A particle in a dodecomino with one partition

A B C D
E F G H
I J K L

A to L are unit squares. A wall of zero thickness stands between H and L. Bound the lowest eigenvalue λ of the continuum −∇² in the lettered region, with ψ = 0 on its walls. How much does λ rise when one square is removed?

Bounds, including those on each rise, are rounded outwards (lower ones down, upper ones up). Gaps and rises come from the printed bounds.

Enlarging the region lowers λ, so the enclosing 4×3 box gives λ ≥ π²(1/16 + 1/9) ≥ 1.713. Rounding it into a disc of the same area 12 also lowers it (Faber–Krahn), so λ ≥ 2.4048²π/12 ≥ 1.514. Along a wall-to-wall chord of length ℓ, the kinetic energy is at least π²/ℓ² per unit probability. Summed over the axis-parallel chords through a point, 1/ℓ² is 1/16 + 1/9 = 25/144 in A, B, C, E, F, G, I, J and K; 1/16 + 1/4 = 5/16 in D and H; 1/16 + 1 = 17/16 in L. So λ ≥ 25π²/144 ≥ 1.713.

The inscribed 3×3 rectangle ABCEFGIJK gives λ ≤ 2π²/9 ≤ 2.194. A better trial state mixes the normalized ground states of two rectangles, each extended by zero: u₁ on ABCEFGIJK (3×3, level 2.194) and u₂ on ABCDEFGH (4×2, level 3.085). Where they overlap, (∫uᵢuⱼ, ∫∇uᵢ·∇uⱼ) is (0.722, 1.24) for u₁u₂. These are rounded to the safe side, and ψ = 10u₁ + 3u₂ has ∫ψ² ≥ 152.32 and ∫|∇ψ|² ≤ 321.565, so λ ≤ 2.112.

Hersch's method gives each shared edge its own number p, and adds p∫ψ² over that edge to the energy on one side and −p∫ψ² on the other, which changes nothing in total. Each square then separates into intervals with these Robin coefficients at their ends (∞ at walls), and λ is at least the lowest square's level. The table gives each interval's two coefficients and its ground state, with rounded constants and coordinates measured within the square, and adds up the exact levels, each rounded down.

square | x ends: ground state | y ends: ground state | level ≥
A | (∞, −0.74): sin(0.861x) | (−0.6, ∞): sin(1.05(1−y)) | 0.740 + 1.108 = 1.848
B | (0.74, 0.12): cos(0.854x − 0.71) | (−0.59, ∞): sin(1.06(1−y)) | 0.728 + 1.133 = 1.861
C | (−0.12, 0.83): cos(0.700x + 0.17) | (−0.5, ∞): sin(1.17(1−y)) | 0.490 + 1.358 = 1.848
D | (−0.83, ∞): sin(0.702(1−x)) | (−0.5, ∞): sin(1.17(1−y)) | 0.492 + 1.358 = 1.850
E | (∞, −0.73): sin(0.876x) | (0.6, 0.6): cos(1.04y − 0.52) | 0.767 + 1.089 = 1.856
F | (0.73, 0.15): cos(0.869x − 0.70) | (0.62, 0.59): cos(1.05y − 0.53) | 0.755 + 1.097 = 1.852
G | (−0.15, 1.46): sin(0.864(1−x) + 0.53) | (0.73, 0.5): cos(1.05y − 0.61) | 0.747 + 1.104 = 1.851
H | (−1.46, ∞): sinh(1.23(1−x)) | (∞, 0.5): sin(1.84y) | −1.514 + 3.373 = 1.859
I | (∞, −0.74): sin(0.861x) | (∞, −0.6): sin(1.05y) | 0.740 + 1.108 = 1.848
J | (0.74, 0.18): cos(0.892x − 0.69) | (∞, −0.62): sin(1.03y) | 0.795 + 1.057 = 1.852
K | (−0.18, 2.85): sin(1.05(1−x) + 0.35) | (∞, −0.73): sin(0.876y) | 1.098 + 0.767 = 1.865
L | (−2.85, ∞): sinh(2.83(1−x)) | (∞, ∞): sin(πy) | −8.011 + 9.869 = 1.858

Hence λ ≥ 1.848, set by A, C and I. Subdividing tightens this. Each row below uses the optimal p on its grid for the lower bound, and Rayleigh–Ritz with piecewise biquadratic functions for the upper one. Graded parts grow as 1:3:5:… from both ends.

parts per side | numbers p | functions | lower | upper | gap/upper | time
1 | 16 | 33 | 1.854 | 1.939 | 4.4% | 8 ms
2 equal | 80 | 161 | 1.873 | 1.924 | 2.7% | 20 ms
4 equal | 352 | 705 | 1.889 | 1.918 | 1.5% | 40 ms
8 equal | 1472 | 2945 | 1.899 | 1.915 | 0.84% | 0.1 s
8 graded | 1472 | 2945 | 1.9058 | 1.9122 | 0.33% | 0.1 s
16 graded | 6016 | 12033 | 1.9095 | 1.9116 | 0.11% | 0.8 s

The certificate's 1.848 closes 68% of the gap between the chords' 1.713 and the upper bound 1.9116.

Removing a square can only raise λ. The same method encloses the new level, here for seven of the squares, favouring the well-occupied ones, beside the (uncertified) probability that each held before. Rises are measured from [1.9095, 1.9116].

removed | probability | lower | upper | rise
A | 2.6% | 2.255 | 2.264 | 17% to 19%
B | 10% | 3.029 | 3.043 | 58% to 60%
E | 7.9% | 2.573 | 2.583 | 34% to 36%
F | 31% | 4.398 | 4.413 | 130% to 132%
G | 20% | 3.404 | 3.408 | 78% to 79%
H | 1.9% | 2.148 | 2.150 | 12% to 13%
J | 9.4% | 2.836 | 2.843 | 48% to 49%